The mixture A₄B₂ in a one-dimensional trap, with contact forces

Four bosons A of mass 1 and two bosons B of mass 2 move in ℝ, each with p²/2m + ½mx² (ħ = ω = 1). A pair at distance r has V = −δ(r) for AA, V = 4δ(r) for AB and V = 0 for BB. E is the ground-state energy.

Bounds, including those on the pairs' levels, are rounded outwards (lower ones down, upper ones up). The gap and percentages come from the printed numbers.

The total mass is 4 + 4 = 8. Post's identity makes H − 1/2 a sum of pair terms ½wp² + ½kr² + V, with k = mm′/8 and w = (m + m′)²/(8mm′). For gδ(r) the lowest level is η√(wk), where 2Γ(¾ − η/2)/Γ(¼ − η/2) = −γ and γ = g/(w³k)^¼.
pair | number | k | w | √(wk) | γ | η | level ≥
AA | 6 | 1/8 | 1/2 | 0.2500 | −2.82843 | −3.9695 | −0.9924
AB | 8 | 1/4 | 9/16 | 0.3750 | 8.709 | 1.3770 | 0.5163
BB | 1 | 1/2 | 1/2 | 0.5000 | 0 | 0.5000 | 0.2500
So E ≥ 0.5 − 6 × 0.9924 + 8 × 0.5163 + 0.2500 = −1.0740.

The internal kinetic energy of A₄ and B₂ can be reshared, since any normalized mix of pᵢ − P/N, pⱼ − P′/N′ and two species' relative momentum is conjugate to r, with P and P′ their total momenta. A share s from N bosons of total mass M gives like pairs w = 4s/M, and n unlike pairs √w = Σ√(s(N − 1)²/Mn) + √((M + M′)²/8MM′n). A gives 0.89 (was 1/2) to AA and 0.11 (was 1/2) to AB; B gives 0.87 (was 1/2) to AB and 0.13 (was 1/2) to BB (30 ms to optimize).
pair | w, rounded down | √(wk) | γ | η | level ≥
AA | 0.89 × 1 ≥ 0.89000 | 0.33354 | −1.835397 | −1.61755 | −0.5396
AB | [√(0.11 × 9/32) + √(0.87 × 1/32) + √(1/16)]² ≥ 0.34901 | 0.2954 | 12.458 | 1.4124 | 0.4172
BB | 0.13 × 1 ≥ 0.13000 | 0.25495 | 0 | 0.50000 | 0.1274
Now E ≥ 0.5 − 6 × 0.5396 + 8 × 0.4172 + 0.1274 = 0.7274.

From above take exp(−½Σar²), with a = 0.71 for AA, 0.02 for AB and 0.67 for BB. A pair has ⟨r²⟩ = (1/2)R and ⟨δ⟩ = 1/√(πR), where R is its resistance in a network of conductances a. Modes within A have stiffness 4 × 0.71 + 2 × 0.02 = 2.88 and within B have stiffness 4 × 0.02 + 2 × 0.67 = 1.42. Energies are rounded up.
pair | R | (1/4)a(1/m + 1/m′) | (1/4)kR | ⟨V⟩ | all such pairs
AA | 2/2.88 ≈ 0.69444 | 0.3550 | 0.0218 | −0.6770 | −1.8012
AB | (3/4)/2.88 + (1/2)/1.42 + 1/0.1600 ≈ 6.863 | 0.0075 | 0.4290 | 0.8615 | 10.3840
BB | 2/1.42 ≈ 1.4085 | 0.1675 | 0.1761 | 0 | 0.3436
With the centre of mass, E ≤ 9.4264.

So 0.7274 ≤ E ≤ 9.4264. The gap 8.6990 is 79% of the trial state's Σ|⟨V⟩| = 11.0, and resharing closed 17% of Post's. Gaussians of the unrounded widths overshoot the reshared levels by totals of 1.2288 for AA, 7.0881 for AB and 0.0718 for BB, leaving 0.3103 for the trial state's extra kinetic energy and rounding. Whether E is above the free 3 stays open.

Changing only AB gives:
V for AB | A's share to AB | Post | reshared | upper
−4δ(r) | 0.766 | −118.973 | −92.927 | −58.965
2δ(r) | 0.09 | −1.394 | 0.543 | 5.619
8δ(r) | 0.12 | −0.895 | 0.831 | 15.481